Band bottom of a hexagonal array of antidots with plane group p6

A particle in the infinite continuum has H = −∇²/(4π²) + V. The cell is spanned by two unit vectors 120° apart. With centres in fractional coordinates, V = 1.5 in discs of radius 0.12 centred at (1/60, 0.35), (1/3, 59/60), (0.35, 1/3), (0.65, 2/3), (2/3, 1/60) and (59/60, 0.65); and V = 0 elsewhere. Bound its least energy E₀.

Bounds are rounded outwards (lower ones down, upper ones up), and each term in a sum's upper bound is rounded up. Percentage widths come from the printed numbers.

The discs fill f = 6×π×0.12²/(√3/2) ≈ 0.3134245 of the cell. So ⟨V⟩ ≈ 0.470137, its variance is σ² ≈ 0.4842, and 0 ≤ E₀ ≤ 0.4702. Wave vectors are listed in the reciprocal basis, so exp(2πi G·r) is periodic for integers G = (h, j), and |G|² = (4/3)[h² + hj + j²]. The ground state is periodic, and every wave but the constant has kinetic energy t = |G|² ≥ 4/3. Temple's bound is ⟨V⟩ − σ²/(4/3 − ⟨V⟩) ≥ −0.091, no better than min V. Capping all those t at 4/3 lowers H to 4/3 + V minus 4/3 times the projector on the constant. So E is a lower bound if 4/3 + V − E is positive, with harmonic mean at least 4/3. At E = 0.2418 that mean is 1/(0.3134245/(4/3 + 1.2582) + 0.6865755/(4/3 − 0.2418)) ≈ 1.33344.

The Fourier coefficients are V(G) = V f F S, where F = 2J₁(x)/x at x = 2π|G| × radius, and S is the mean of exp(−2πi G·r) over the centres. Let w sum |V(G)|² over a set of equivalent G, so that by Parseval the w total σ². Off the constant, H ≥ t, so by the Schur complement any E below 4/3 with Σ w/(t − E) ≤ ⟨V⟩ − E is a lower bound. Try E = 0.3975, with F and w calculated from unrounded values:

G | count | t | x | F | S | w | w/(t − 0.3975) ≤
(1, 0) | 6 | 4/3 | 0.87 | 0.908 | −0.031 | 0.001057 | 0.00113
(1, 1) | 6 | 4 | 1.51 | 0.741 | −0.494 | 0.17806 | 0.04943
(2, 0) | 6 | 16/3 | 1.74 | 0.666 | 0.056 | 0.00187 | 0.00038
(1, 2) | 6 | 28/3 | 2.30 | 0.468 | 0.159 | 0.00737 | 0.00083
(2, 1) | 6 | 28/3 | 2.30 | 0.468 | −0.118 | 0.00402 | 0.00045
(3, 0) | 6 | 12 | 2.61 | 0.358 | 0.967 | 0.1590 | 0.01371
(2, 2) | 6 | 16 | 3.02 | 0.221 | −0.481 | 0.01497 | 0.00096
(1, 3) | 6 | 52/3 | 3.14 | 0.182 | 0.039 | 6.78×10⁻⁵ | 0.00001
(3, 1) | 6 | 52/3 | 3.14 | 0.182 | −0.186 | 0.00152 | 0.00009

The remaining 0.116265, or 24% of σ², has t ≥ 64/3 and adds at most 0.00556. The total, 0.07255, is under ⟨V⟩ − E ≥ 0.07263, so E₀ ≥ 0.3975, which beats 0.2418.

Now keep all waves below t = Λ, and write [g] for a function's matrix in them. Schur's bound subtracts ([V²] − [V]²)/(Λ − E) from [V]. Capping the kinetic energy at Λ replaces [V] by [1/(Λ + V − E)]⁻¹ − Λ + E, since a positive g is at least [1/g]⁻¹. Either way, E is a lower bound if t plus that matrix has no eigenvalue below E.

waves | Λ | Ritz (upper) | Schur | capped | width/(⟨V⟩ − E₀) | time
1 | 4/3 | 0.48 | 0.08 | 0.24 | 407% | 3 ms
7 | 4 | 0.47 | 0.33 | 0.36 | 186% | 4 ms
19 | 28/3 | 0.425 | 0.396 | 0.398 | 46% | 5 ms
73 | 28 | 0.4124 | 0.4085 | 0.4086 | 6.4% | 12 ms
199 | 76 | 0.41127 | 0.41052 | 0.41053 | 1.3% | 64 ms
595 | 676/3 | 0.41113 | 0.41095 | 0.41095 | 0.31% | 0.8 s

So 0.41095 ≤ E₀ ≤ 0.41113. The table's percentages take ⟨V⟩ − E₀ as 0.059007. From 73 waves on, the width falls about as Λ^−1.5. The Ritz state has kinetic energy 0.055, and 24% of its weight in the discs, which fill 31%.

Second-order perturbation theory has Σw/t ≈ 0.00079 + 0.04452 + 0.00035 + 0.00079 + 0.00043 + 0.01325 + 0.00094 + 4×10⁻⁶ + 0.00009, plus at most 0.00545. Its energy, in [0.4035, 0.4090], is provably too low.

At other strengths:

V scaled by | ⟨V⟩ | capped, one wave | E₀ from 199 waves
−1 | −0.4701 | −0.8795 | [−0.53589, −0.53495]
0.25 | 0.1175 | 0.0972 | [0.11363, 0.11369]
1 | 0.4701 | 0.2418 | [0.41053, 0.41127]
4 | 1.8805 | 0.3595 | [1.1209, 1.1282]